From D towards DQG, one inequality at a time: the nitrate radical (NO₃), (7e, 5o)

The model geometry is planar D3h, with these bond lengths in Å: each N–O 1.22. H is the Coulomb Hamiltonian of 7 electrons in the 5 natural orbitals of a ²B₁ CASSCF/cc-pVDZ solution, with 12 inner orbitals (8 a₁, 4 b₂) kept full. This finite model is defined by its integrals in double precision, and its lower bounds say nothing about the continuum.

Orbitals (C2v labels; main atomic weights):
1 (b₂): nonbonding; O2/O3 2s 64%, O2/O3 2p 35%
2 (b₁): π(N–O); N 2p 62%, O2/O3 2p 30%
3 (a₂): nonbonding π; O2/O3 2p 99%
4 (b₁): π on O1; O1 2p 84%, O2/O3 2p 15%
5 (b₁): π*(N–O); O2/O3 2p 54%, N 2p 38%

The determinant Φ with occupations |22210⟩ and unpaired spins up lies at −278.7814 hartree. E is H's lowest doublet eigenvalue, in millihartree (mEh) from there, and −E will be called the correlation energy. Starting from the D lower bound, how much does each short violated inequality of type Q or G buy?

Energy bounds are rounded outwards (lower ones down, upper ones up). The gaps and percentages that follow come from the printed numbers, and are rounded up where marked ≤.

⟨H⟩ is linear in the one- and two-electron density matrices (the moments), so its minimum under conditions that every state obeys is a lower bound, here certified in interval arithmetic. The minimizing moments are called the optimum. With annihilators a, occupations n = a†a and their total N, ⟨B†B⟩ ≥ 0 for any linear combination B of monomials aa (D), a†a† (Q) or a†a (G). With S_z = S = 1/2, the sum rules are ⟨X(N↑ − 4)⟩ = ⟨X(N↓ − 3)⟩ = ⟨XS₊⟩ = 0 for X = 1 or a†a.

Full CI (14 ²B₁ functions) gives a state Ψ with the leading weights |22210⟩ 0.897, |22012⟩ 0.062, |22021⟩ 0.029, |21211⟩ 0.0053, |20212⟩ 0.0041, |22201⟩ 0.0021 and occupations 1.999, 1.986, 1.819, 1.026, 0.169. Ψ proves E ≤ −74.4983 and is numerically exact, so a lower bound's gap to that is its own slack. D gives E ≥ −2649.7, a gap of 3457% of the correlation energy, and DQG gives E ≥ −74.4984 (≤ 0.00014%, in 0.2 s). Each step below finds a few monomials that expose a violation in the last optimum, imposes the condition on all their combinations (a small block of its matrix), and minimizes again. Progress is given as a share of the way from D to DQG. Moments are uncertified, and those of the D optimum include the occupations 3.500, 2.388, 0.000, 1.057, 0.055.

Step 1. The optimum violates G on orbitals 1 [nonbonding] and 2 [π(N–O)]. For B = a†₁↑a₂↓, B†B = (1−n₁↑)n₂↓ = n₂↓ − n₁↑n₂↓ has the rounded mean 0.000 in Ψ, but −3.037 in that optimum. Then E ≥ −2394.8, up by 254.9, and 9.9% of the way.

Step 2. The optimum violates G on orbitals 1 [nonbonding] and 4 [π on O1]. For B = a†₁↑a₄↓, B†B = (1−n₁↑)n₄↓ = n₄↓ − n₁↑n₄↓ has the rounded mean 0.000 in Ψ, but −2.100 in that optimum. Then E ≥ −2327.8, up by 67.0, and 12% of the way.

Step 3. The optimum violates G on orbital 3 [nonbonding π]. For B = a†₃↑a₃↓, B†B = (1−n₃↑)n₃↓ = n₃↓ − n₃↑n₃↓ has the rounded mean 0.000 in Ψ, but −1.781 in that optimum. Then E ≥ −1971.9, up by 355.9, and 26% of the way.

Step 4. The optimum violates G on orbitals 1 [nonbonding] and 2 [π(N–O)]. For B = a†₂↑a₁↓, B†B = n₁↓(1−n₂↑) = n₁↓ − n₁↓n₂↑ has the mean 0.005 in Ψ, but −1.306 in that optimum. Then E ≥ −1934.8, up by 37.1, and 28% of the way.

Step 5. The optimum violates Q on orbitals 1 [nonbonding] and 3 [nonbonding π]. For B = a†₁↑a†₃↑, B†B = (1−n₁↑)(1−n₃↑) = 1 − n₁↑ − n₃↑ + n₁↑n₃↑ has the rounded mean 0.000 in Ψ, but −1.000 in that optimum. Then E ≥ −1813.5, up by 121.3, and 32% of the way.

Step 6. The optimum violates G on orbitals 1 [nonbonding] and 4 [π on O1]. For B = a†₄↑a₁↓, B†B = n₁↓(1−n₄↑) = n₁↓ − n₁↓n₄↑ has the mean 0.006 in Ψ, but −1.933 in that optimum. Then E ≥ −1724.7, up by 88.8, and 36% of the way.

Step 7. The optimum violates G on orbitals 1 [nonbonding] and 2 [π(N–O)]. Take B₁ = a†₁↓a₂↓ and B₂ = a†₂↑a₁↑.
rounded mean of | Ψ | after step 6
B₁†B₁ = (1−n₁↓)n₂↓ = n₂↓ − n₁↓n₂↓ | 0.000 | 0.132
B₂†B₂ = n₁↑(1−n₂↑) = n₁↑ − n₁↑n₂↑ | 0.005 | −0.236
B₁†B₂ = a†₂↓a₁↓a†₂↑a₁↑ = a†₂↑a†₂↓a₁↓a₁↑ | 0.001 | −1.040
The last column's −0.236 for B₂ is already impossible, and the cross term makes it worse. For B = B₁ + B₂, ⟨B†B⟩ = 0.132 − 0.236 − 2×1.040 = −2.184, against 0.007 in Ψ. Then E ≥ −1697.7, up by 27.0, and 37% of the way.

Step 8. The optimum violates G on orbitals 2 [π(N–O)] and 3 [nonbonding π]. Take B₁ = a†₃↓a₂↑ and B₂ = a†₂↓a₃↑.
rounded mean of | Ψ | after step 7
B₁†B₁ = n₂↑(1−n₃↓) = n₂↑ − n₂↑n₃↓ | 0.091 | −0.096
B₂†B₂ = (1−n₂↓)n₃↑ = n₃↑ − n₂↓n₃↑ | 0.009 | −0.300
B₁†B₂ = a†₂↑a₃↓a†₂↓a₃↑ = −a†₂↑a†₂↓a₃↓a₃↑ | −0.015 | 0.843
The last column's −0.300 for B₂ is already impossible, and the cross term makes it worse. For B = B₁ − B₂, ⟨B†B⟩ = −0.096 − 0.300 − 2×0.843 = −2.082, against 0.130 in Ψ. Then E ≥ −1596.1, up by 101.6, and 41% of the way.

Step 9. The optimum violates Q on orbitals 1 [nonbonding] and 3 [nonbonding π]. For B = a†₁↓a†₃↑, B†B = (1−n₁↓)(1−n₃↑) = 1 − n₁↓ − n₃↑ + n₁↓n₃↑ has the rounded mean 0.000 in Ψ, but −0.831 in that optimum. Then E ≥ −1565.1, up by 31.0, and 42% of the way.

Step 10. The optimum violates G on orbitals 2 [π(N–O)], 3 [nonbonding π] and 5 [π*(N–O)]. Take B₁ = a†₅↑a₃↑ and B₂ = a†₂↑a₃↑.
rounded mean of | Ψ | after step 9
B₁†B₁ = n₃↑(1−n₅↑) = n₃↑ − n₃↑n₅↑ | 0.898 | 0.282
B₂†B₂ = (1−n₂↑)n₃↑ = n₃↑ − n₂↑n₃↑ | 0.005 | −0.257
B₁†B₂ = −n₃↑a†₂↑a₅↑ | 0.030 | 0.912
The last column's −0.257 for B₂ is already impossible, and the cross term makes it worse. For B = B₁ − B₂, ⟨B†B⟩ = 0.282 − 0.257 − 2×0.912 = −1.799, against 0.843 in Ψ. Then E ≥ −1515.4, up by 49.7, and 44% of the way.

Some later steps, taken in the same way:
step | type | the block's lowest eigenvalue | E ≥ | of the way | gap over −E
15 | G | −0.62 | −1292.9 | 53% | 1635%
20 | G | −0.65 | −1128.0 | 59% | 1414%
30 | G | −0.62 | −973.2 | 65% | 1206%
40 | G | −0.41 | −761.2 | 73% | 922%

At step 10, withdrawing the block of step 1, 2, 3, 4, 5, 6, 7, 8, 9 or 10 would cost 220.2, 159.4, 171.3, 124.7, 64.9, 125.8, 17.4, 61.6, 36.9 or 49.7 mEh. After step 40, the whole matrices still have an eigenvalue of −0.73 in Q and −1.2 in G.